Weighted clusters for the spin-1/2 XXZ model on the bilayer square lattice, J = (0.4, 1), Δ = 0.5

Spins 1/2 sit on the infinite bilayer square lattice. Its 2D cell has two sites (A1, A2), and A1(1,0) is A1 shifted by (1,0) cells. Each cell's five bonds form two symmetry classes:
class 1, J₁ = 0.4: A1–A1(1,0), A1–A1(0,1), A2–A2(1,0), A2–A2(0,1) (in a layer, making separate nets)
class 2, J₂ = 1: A1–A2 (rungs, making dimers)
H = Σ J (SˣᵢSˣⱼ + SʸᵢSʸⱼ + Δ SᶻᵢSᶻⱼ) counts each bond once, with Δ = 0.5 and ħ = 1. Bound the ground-state energy per site, e.

Bounds are rounded outwards (lower ones down, upper ones up), and a tiny safety margin can shift even round values. Unless stated otherwise, gaps and percentages come from the printed numbers.

Let t₁, t₂ be the means of ⟨SˣSˣ + SʸSʸ⟩ over each class and z₁, z₂ those of ⟨SᶻSᶻ⟩ over each class. Then e = 0.8 t₁ + 0.5 t₂ + 0.4 z₁ + 0.25 z₂. One bond splits by its total Sᶻ, with levels −0.25, 0.15, 0.05 in class 1; −0.625, 0.375, 0.125 in class 2. Term by term, e ≥ −2 × 0.25 − (1/2) × 0.625 = −0.8125.

Any state bounds e from above. These repeat a unit along the given cell vectors, perhaps with commuting or disjoint gates on top, so that interval arithmetic can evaluate them on the infinite lattice.
optimized unit | repeated by | e ≤
four unentangled spins | (1,1) (1,−1) | −0.325 + 10⁻⁶
four spins with 10 commuting gates exp(−iθSᶻSᶻ), one a bond, in local axes | (1,1) (1,−1) | −0.3841
one 16-site cluster | (2,−2) (1,3) | −0.3837
one 16-site cluster joined by four 4-site gates | (2,2) (2,−2) | −0.3912

For Anderson's cluster bound, spread one cell's total couplings, 1.6 for t₁, 1 for t₂, 0.8 for z₁ and 0.5 for z₂, over the matching terms in a cluster, to make an operator W. Averaged over its symmetry copies, ⟨W⟩ = 2e in the ground state, so e ≥ λ/2 for its lowest eigenvalue λ. The weights can be tuned, and other terms added with weights that cancel over equivalent places, since neither changes that average. These are six of 43 clusters tried with tuned weights, each the best trade-off of bound and simplicity in its size range, except III, picked as a weaker contrast:
I, A1 with four of its five neighbours: A1, A1(−1,0), A1(0,1), A1(0,−1), A2
II, A1 with its five neighbours and one further site: A1, A1(−1,0), A1(1,0), A1(0,1), A1(0,−1), A2, A2(−1,0)
III, a class-1 square with four of its twelve neighbours: A1, A1(1,0), A1(1,1), A1(0,1), A2, A2(1,0), A2(0,1), A2(1,1)
IV, a class-2 bond with seven of its eight neighbours: A1, A2, A1(−1,0), A2(−1,0), A1(1,0), A1(0,1), A1(0,−1), A2(0,1), A2(0,−1)
V, a square with eight of its twelve neighbours: A1, A2, A2(1,0), A1(1,0), A1(−1,0), A2(−1,0), A1(0,1), A1(0,−1), A1(1,1), A1(1,−1), A2(0,1), A2(0,−1)
VI, A1 with its five neighbours and eight further sites: A1, A2, A1(1,0), A1(−1,0), A1(0,1), A1(0,−1), A1(1,1), A1(1,−1), A1(−1,1), A1(−1,−1), A2(1,0), A2(−1,0), A2(0,1), A2(0,−1)

The table has certified lower bounds on e, with the number of free weights in brackets. The gap is from a row's best bound to the best trial state's energy, relative to that energy's magnitude, 0.3912.
cluster | sites | bonds by class | equal weights | tuned weights | added pair terms | added four-site terms | gap | seconds
I | 5 | 3+1 | −0.4539 | −0.4539 (2) | −0.4539 (4) | −0.4539 (7) | 16% | <0.1
II | 7 | 5+2 | −0.4506 | −0.4318 (8) | −0.4201 (18) | −0.4184 (84) | 7.0% | 0.4
III | 8 | 8+4 | −0.4504 | none free | none free | none free | 15% | 0.2
IV | 9 | 7+4 | −0.4480 | −0.4207 (12) | −0.4183 (34) | not run | 6.9% | 0.4
V | 12 | 12+5 | −0.4389 | −0.4137 (20) | −0.4099 (66) | not run | 4.8% | 6
VI | 14 | 16+5 | −0.4280 | −0.4115 (6) | −0.4086 (20) | not run | 4.4% | 6
On VI, tuned weights close 45% of the gap from −0.4280 and added pair terms 7.9%. The 7 sites of II beat the 8 of III by 0.032.

Number the sites of VI from 1 to 14. Each row's terms share its weight evenly.
for | terms | equal weight | mean in a ground state of that W | tuned weight
t₁ | 1–3, 1–4, 1–5, 1–6 | 0.4 | −0.215 | 1.15
t₁ | 2–11, 2–12, 2–13, 2–14 | 0.4 | −0.232 | 0.31
t₁ | 3–7, 3–8, 4–9, 4–10, 5–7, 5–9, 6–8, 6–10 | 0.8 | −0.257 | 0.14
t₂ | 1–2 | 0.2 | −0.335 | 0.87
t₂ | 3–11, 4–12, 5–13, 6–14 | 0.8 | −0.378 | 0.13
z₁ | 1–3, 1–4, 1–5, 1–6 | 0.2 | −0.035 | 0.12
z₁ | 2–11, 2–12, 2–13, 2–14 | 0.2 | −0.045 | 0.42
z₁ | 3–7, 3–8, 4–9, 4–10, 5–7, 5–9, 6–8, 6–10 | 0.4 | −0.052 | 0.26
z₂ | 1–2 | 0.1 | −0.103 | 0.02
z₂ | 3–11, 4–12, 5–13, 6–14 | 0.4 | −0.140 | 0.48
Equal weights let t₁ be −0.257 on 3–7 but −0.215 on the equivalent 1–3. Tuning gives these two terms the weights 0.018 and 0.29, and both means become −0.228 in a mixture of the tuned W's lowest states. For total Sᶻ = 0, 1, 2, 3, 4, W's lowest levels are −0.8229, −0.8228, −0.8228, −0.7814, −0.6887, and no other sector goes below the least of them. With these rounded weights, interval Cholesky factorization proves W ≥ −0.8230, so e ≥ −0.4115.

That optimum still tells apart operators that the lattice makes equivalent. Added terms equalize the sets (a), (b) and (c) in turn, each the best of up to four tried, using five of the 14 further free weights.
set | added terms | mean just before its turn | weight
(a) | SˣSˣ + SʸSʸ on 2–7, 2–8, 2–9, 2–10 | −0.176 | 0.15
(a) | SˣSˣ + SʸSʸ on 3–13, 3–14, 4–13, 4–14, 5–11, 5–12, 6–11, 6–12 | −0.206 | −0.15
(b) | SˣSˣ + SʸSʸ on 3–4, 5–6 | 0.221 | −0.03
(b) | SˣSˣ + SʸSʸ on 7–8, 7–9, 8–10, 9–10 | 0.272 | 0.03
(b) | SˣSˣ + SʸSʸ on 11–12, 13–14 | 0.221 | 0
(c) | SˣSˣ + SʸSʸ on 1–7, 1–8, 1–9, 1–10 | 0.190 | −0.08
(c) | SˣSˣ + SʸSʸ on 3–5, 3–6, 4–5, 4–6 | 0.200 | 0.02
(c) | SˣSˣ + SʸSʸ on 11–13, 11–14, 12–13, 12–14 | 0.200 | 0.06
The ten earlier weights are now 0.82, 0.79, −0.01, 1.05, −0.05, 0.32, 0.36, 0.12, 0.07, 0.43. With this rounding, W ≥ −0.8182, so e ≥ −0.4091, a gain of 0.0024. With unrounded weights, the three steps bring 70%, 22% and 8% of the gain. The table's −0.4086 comes from a separate certificate, with all 20 free weights tuned to seven decimals.

The best lower bound is the table's entry for VI with added pair terms, whose certificate isn't printed. So −0.4086 ≤ e ≤ −0.3912, which is 0.0662 to 0.0836 below the unentangled state's −0.325. Quantum Monte Carlo on 968 sites at temperature 1/40 gives an uncertified −0.3939 ± 0.0001, 84% of the way from the lower bound to the upper.
uncertified mean | optimum of cluster VI | best trial state | difference × coefficient in e
t₁ | −0.2251 | −0.2143 | 0.0086
t₂ | −0.3651 | −0.3550 | 0.0051
z₁ | −0.0355 | −0.0316 | 0.0016
z₂ | −0.1270 | −0.1186 | 0.0021
The last column adds up to 0.0174, which is cluster VI's gap.

Retuning cluster V, without added terms, at other values of Δ gives these bounds, beside its uncertified means:
Δ | e ≥ | t₁ | t₂ | z₁ | z₂
−0.1 | −0.3668 | −0.26 | −0.33 | −0.03 | −0.08
0.1 | −0.3804 | −0.25 | −0.34 | −0.03 | −0.10
0.3 | −0.3957 | −0.24 | −0.35 | −0.03 | −0.11
0.7 | −0.4347 | −0.21 | −0.37 | −0.05 | −0.14
0.9 | −0.4602 | −0.19 | −0.36 | −0.07 | −0.17
1.3 | −0.5314 | −0.13 | −0.30 | −0.14 | −0.21
Used as a trial state at another Δ, the original ground state has energy e + (0.8 z₁ + 0.5 z₂)(Δ − 0.5), which can't be below that row's bound. Since e ≤ −0.3912, Δ = 0.9 gives 0.8 z₁ + 0.5 z₂ ≥ (−0.4602 + 0.3912)/0.4 ≥ −0.173 and Δ = −0.1 gives 0.8 z₁ + 0.5 z₂ ≤ (−0.3668 + 0.3912)/(−0.6) ≤ −0.040.